Bound states of a waveguide junction with three leads

· A · ↑ ·
· B C D ·
← E F G H
· · · · ↓

The lettered columns are 2, 2, 2 and 1 wide, and the rows, from the top, 2, 2 and 1 high. Each arrow continues its row or column to infinity. With hard walls, bound the eigenvalues λₙ of −∇² below the continuum.

Bounds are rounded outwards (lower ones down, upper ones up). Gaps and binding energies come from the printed numbers.

The leads are 1 and 2 wide, so the continuum's edge is π²/4 = 2.467401. Hersch's method gives each shared border its own number p, and adds p∫ψ² over that border to the energy on one side and −p∫ψ² on the other, which changes nothing in total. Each piece then separates into intervals with these Robin coefficients at their ends (∞ at walls), and λ₁ is at least the lowest piece's level. The table gives each interval's two coefficients and its ground state, with rounded constants and coordinates measured within the piece, and adds up the exact levels, each rounded down.

piece | x ends: ground state | y ends: ground state | level ≥
A | (∞, ∞): sin(πx/2) | (−1.15, ∞): sinh(1.12(2−y)) | 2.467 − 1.265 = 1.202
B | (∞, −0.06): sin(0.745x) | (0.6, 1.15): cos(0.802y − 0.64) | 0.555 + 0.643 = 1.198
C | (0.06, 0.05): cos(0.232x − 0.25) | (0.68, ∞): sin(1.07(2−y)) | 0.053 + 1.142 = 1.195
D | (−0.05, ∞): sin(0.752(2−x)) | (0.59, 1.13): cos(0.797y − 0.64) | 0.565 + 0.635 = 1.200
E | (2.94, −0.35): sin(0.310x + 0.10) | (∞, −0.6): sin(1.05y) | 0.095 + 1.108 = 1.203
F | (0.35, 0.35): cos(0.559x − 0.56) | (∞, −0.68): sin(0.949y) | 0.312 + 0.900 = 1.212
G | (−0.35, 2.24): sin(0.265(2−x) + 0.12) | (∞, −0.59): sin(1.06y) | 0.070 + 1.133 = 1.203
H | (−2.24, ∞): sinh(2.18(1−x)) | (2.94, ∞): sin(2.45(1−y)) | −4.770 + 5.989 = 1.219

The leads at E and H, with p = −2.94, have π² − 2.94² ≥ 1.226 and the lead at D, with p = −1.13, has π²/4 − 1.13² ≥ 1.190. So λ₁ ≥ 1.190.

Cutting off a lead 1.5 widths down with a Robin wall of coefficient κ leaves a tail that costs at least its threshold minus κ². So λₙ is at least the smaller of that and the cut region's n-th level, which finite elements bound by Lehmann–Goerisch. The same functions, with tails that decay at the rate κ, give upper bounds. Binding is the edge minus the upper bound.

n | widest lead's κ | lower | upper | binding/edge | gap/binding
1 | 1.096 | 1.26439 | 1.26441 | 48.8% | 0.0017%
2 | 0.7611 | 1.88797 | 1.88799 | 23.5% | 0.0035%

Neumann cuts at the arrows' tails (Robin ones in narrower leads) leave level 3 at or above 2.887, so exactly two levels lie below the edge. The maps give the trial probabilities in percent (uncertified), with the sign of ψ, or ± where both signs matter.

n = 1, with 1% in the leads:
 1  ·  ·  ·
19 44 19  ·
 3 10  3 <1

n = 2, with 5% in the leads:
 −3   ·   ·   ·
−34 ±12 +34   ·
 −5  ±2  +5  <1